Periodic minorants for the fluxonium potential 4φ² + 10 cos φ − cos 2φ

A Josephson junction shunted by an inductor, at half a flux quantum, has H = 4n² + V in units of its charging energy, with V = 4φ² + 10 cos φ − cos 2φ. Here n = −i d/dφ, and φ runs over the whole line. Bound the two lowest levels, E₀ and E₁.

Bounds, including those on π² and E₁ − E₀, are rounded outwards (lower ones down, upper ones up). Gaps come from the printed numbers.

Replacing the cosines by −11 leaves an oscillator of frequency 8, so E₀ ≥ −7.00 and E₁ ≥ 1.00. To do better, take a whole number M, put z = cos(φ/M), and keep the first J of the positive terms in φ² = M²[2(1 − z) + (1/3)(1 − z)² + (4/45)(1 − z)³ + …], for |φ| ≤ πM. Neumann cuts at ±πM only lower the levels, so in each parity the lesser of the inner level and the least V outside is a lower bound. With M = 1, V > 28.2 outside, as π² > 9.8, and J = 1 gives V ≥ −2z² + 2z + 9 inside. The inner problem's lowest even and odd states ψ have the sign of a factor G, so μₜ = ∫zᵗGψ dφ are moments of a positive measure (Handy and Bessis). Write (H − E)Gh(z) = GR, with primes for d/dz. Then ∫GRψ dφ = 0 is their recursion.
For E₀, with G = 1 and μ₀ = 1:
  R = (4z² − 4)h″ + 4zh′ + (−2z² + 2z + 9 − E)h
  −2μₜ₊₂ + 2μₜ₊₁ + [(4t² + 9) − E]μₜ − 4t(t − 1)μₜ₋₂ = 0
  μ₂ = 4.5 − 0.5E + μ₁
  μ₃ = 4.5 − 0.5E + 7.5μ₁ − 0.5Eμ₁
  μ₄ = 56.75 − 9E + 0.25E² + 20μ₁ − Eμ₁
At E = 7.43,
  h = z⁴ − 5z³ + 23z² − 63.4z + 118.8
  h′ = 4z³ − 15z² + 46z − 63.4
  h″ = 12z² − 30z + 46
  R = −2z⁶ + 12z⁵ + 9.57z⁴ − 15.05z³ − 8.29z² + 4.462z + 2.516
R is positive for −1 < z < 1, with minimum 0.27 at z ≈ −0.535. As h > 0 too, the local energy E + R/h exceeds E, and E₀ > 7.43 (Barta).
For E₁, with G = sin(φ/2) and μ₀ = 1:
  R = (4z² − 4)h″ + (8z + 4)h′ + (−2z² + 2z + 10 − E)h
  −2μₜ₊₂ + 2μₜ₊₁ + [2(2t² + 2t + 5) − E]μₜ + 4tμₜ₋₁ − 4t(t − 1)μₜ₋₂ = 0
  μ₂ = 5 − 0.5E + μ₁
  μ₃ = 7 − 0.5E + 10μ₁ − 0.5Eμ₁
  μ₄ = 88 − 11.5E + 0.25E² + 31μ₁ − Eμ₁
At E = 7.6,
  h = z² − 2z + 6.8
  h′ = 2z − 2
  h″ = 2
  R = −2z⁴ + 6z³ + 8.8z² + 0.8z + 0.32
R is positive for −1 < z < 1, with minimum 0.30 at z ≈ −0.0478. Also h > 0, so E₁ > 7.6.

The table has the best bounds found for other M and J too, each with an exactly checked h. Diagonalization guides the choice of M, E and the highest moment, and the times leave out the lower orders run first. The gap is from E₀'s lower bound to its best upper bound, which is given below, relative to E₁ − E₀ ≈ 4.16.

M | J | highest moment in either parity | E₀ ≥ | E₁ ≥ | gap | seconds
1 | 1 | 8 | 7.43 | 7.7 | 0.83 | 0.1
1 | 2 | 8 | 9.93 | 11.3 | 0.23 | 0.1
2 | 1 | 12 | 10.66 | 14.15 | 0.058 | 0.2
2 | 3 | 16 | 10.8977 | 15.039 | 0.0012 | 0.3
3 | 4 | 24 | 10.902674 | 15.06597 | 1.4×10⁻⁵ | 0.7
4 | 8 | 32 | 10.90273331 | 15.066345348 | 2.3×10⁻⁷ | 1

For M = 2 and J = 3 the potential is (−360z⁴ − 64z³ + 1692z² − 2112z + 1249)/45. Moments up to z⁴, z⁸, z¹² and z¹⁶ give E₀ ≥ 8.9, 10.814, 10.8974 and 10.8977.

From above, a Gaussian of variance v, and φ times it, have the energies
  1/v + 4v + 10 exp(−0.5v) − exp(−2v)
  3/v + 12v + 10(1 − v) exp(−0.5v) − (1 − 4v) exp(−2v)

oscillator states of each parity | v | E₀ ≤ | E₁ ≤
1 | 1 | 10.930 | 15.41
4 | 0.5 | 10.90291 | 15.06664
12 | 0.5 | 10.90273426 | 15.066345384
45 | 0.2 | 10.90273426 | 15.066345385

So the best bounds put the transition energy E₁ − E₀ in [4.163611088, 4.163612074].